A biaxial molecular magnet of spin 17/2 in a field along its easy axis: bounds from sums of squares

A giant spin has the anisotropy D S_z² + E′(S_x² − S_y²), with D = −1 and E′ = 0.1, so that z is its easy axis and x its hard one. The Zeeman field is (0, 0, 8). On the 18 states of S = 17/2, with [S_x, S_y] = iS_z,
H = 0.1 S_x² − 0.1 S_y² − S_z² − 8 S_z.
Bound the lowest eigenvalue E.

Bounds are rounded outwards (lower ones down, upper ones up). Gaps and percentages come from the printed numbers, unless stated otherwise.

A coherent state along the unit vector n has ⟨S_x²⟩ = 68 n_x² + 4.25, so ⟨H⟩ = 6.8 n_x² − 6.8 n_y² − 68 n_z² − 68 n_z − 4.25. At n = (0, 0, 1), E ≤ −140.2500. At the unrounded minimum the curvatures of ⟨H⟩/S are 22.40 and 25.60, so harmonic fluctuations would lower its −140.25000 by (√25.60 − √22.40)²/4, to −140.27670 (uncertified). With m the projection on the unrounded best n, the states m = 15/2 and 13/2 lie 24.0 and 46.0 above m = 17/2, and |⟨17/2|H|13/2⟩| ≈ 1.17. Mixing m ≥ 13/2 gives E ≤ −140.27954 and m ≥ 9/2 gives E ≤ −140.27959.

Berezin–Lieb. H is an integral over coherent-state projectors, which resolve the identity, of a function found by S_x → 9.5 n_x and S_x² → 9.5·10 n_x² − 4.75. So E is at least that function's minimum on the sphere. The function is 9.5 n_x² − 9.5 n_y² − 95 n_z² − 76 n_z + 4.75. Adding 133 (n² − 1) and completing squares, E ≥ 4.75 − 133 − 38²/38 ≥ −166.2500.

Real squares. Adding 1.445 times the Casimir S_x² + S_y² + S_z² = 80.75 gives H + 116.68375 = 1.545 S_x² + 1.345 S_y² + 0.445 S_z² − 8 S_z. Completing each square, E ≥ −116.68375 − 4²/0.445 ≥ −152.6389. Equality would need the sharp values S_x = 0, S_y = 0 and S_z ≈ 8.99, against ΔS_x ΔS_y ≥ |⟨S_z⟩|/2 ≈ 4.495.

Complex squares are positive too, and bring in the commutators:
A = 1.48914 S_x + 1.38553 iS_y, A†A = 2.2175379396 S_x² + 1.9196933809 S_y² − 2.0632481442 S_z,
B = 0.38914 S_z − 3.307235, B†B = 0.1514299396 S_z² − 2.5739548558 S_z + 10.937803345225.
With 1.38914 times the Casimir,
H + 112.173055 = 1.48914 S_x² + 1.28914 S_y² + 0.38914 S_z² − 8 S_z = A†A/1.48914 + B†B/0.38914 + r S_y² − 3.307235²/0.38914,
where r = 1.28914 − 1.38553²/1.48914 ≈ 1.1×10⁻⁵ > 0. So E ≥ −112.173055 − 3.307235²/0.38914 ≥ −140.2807.

Diagonalization gives E ≤ −140.279594, which is about 0.0296 below the best coherent state's −140.25000. Gaps are shares of that 0.0296. The ground state's unrounded moments give ⟨A†A/1.48914⟩ ≈ 3.6×10⁻⁵, ⟨B†B/0.38914⟩ ≈ 0.0010 and ⟨r S_y²⟩ ≈ 5.1×10⁻⁵. The harmonic estimate is too high by 9.8%. The best sums of squares of polynomials of degree d in the spin give these bounds, beside the (uncertified) moments of their dual solutions. Each row has its own certificate, which isn't printed, so d = 1 can beat the rounded squares above.
d | operators | E ≥ | gap | ⟨S_x²⟩ | ⟨S_y²⟩ | ⟨S_z²⟩ | ⟨S_z⟩ | time
1 | 4 | −140.280635 | 3.5% | 3.95 | 4.57 | 72.23 | 8.50 | 20 ms
2 | 9 | −140.279595 | 0.0034% | 3.96 | 4.56 | 72.23 | 8.50 | 50 ms
exact | – | −140.279595 | – | 3.96 | 4.56 | 72.23 | 8.50 | –

For other spins, with the linear terms multiplied by S/8.5, the energy, that scale and each method's gap are below. The row S = 17/2 uses the figures above, and the others unrounded ones.
S | E ≤ | scale | Berezin–Lieb | real squares | d = 1 | d = 2
2 | −7.7724 | 0.00773 | 88964% | 36731% | 10% | 0.015%
4 | −31.0731 | 0.0143 | 88864% | 40167% | 6.8% | ≤0.01%
17/2 | −140.2795 | 0.0296 | 87738% | 41754% | 3.5% | 0.0034%
17 | −561.0585 | 0.0585 | 87079% | 42439% | 1.8% | ≤0.01%
34 | −2244.1163 | 0.116 | 86704% | 42773% | 0.93% | ≤0.01%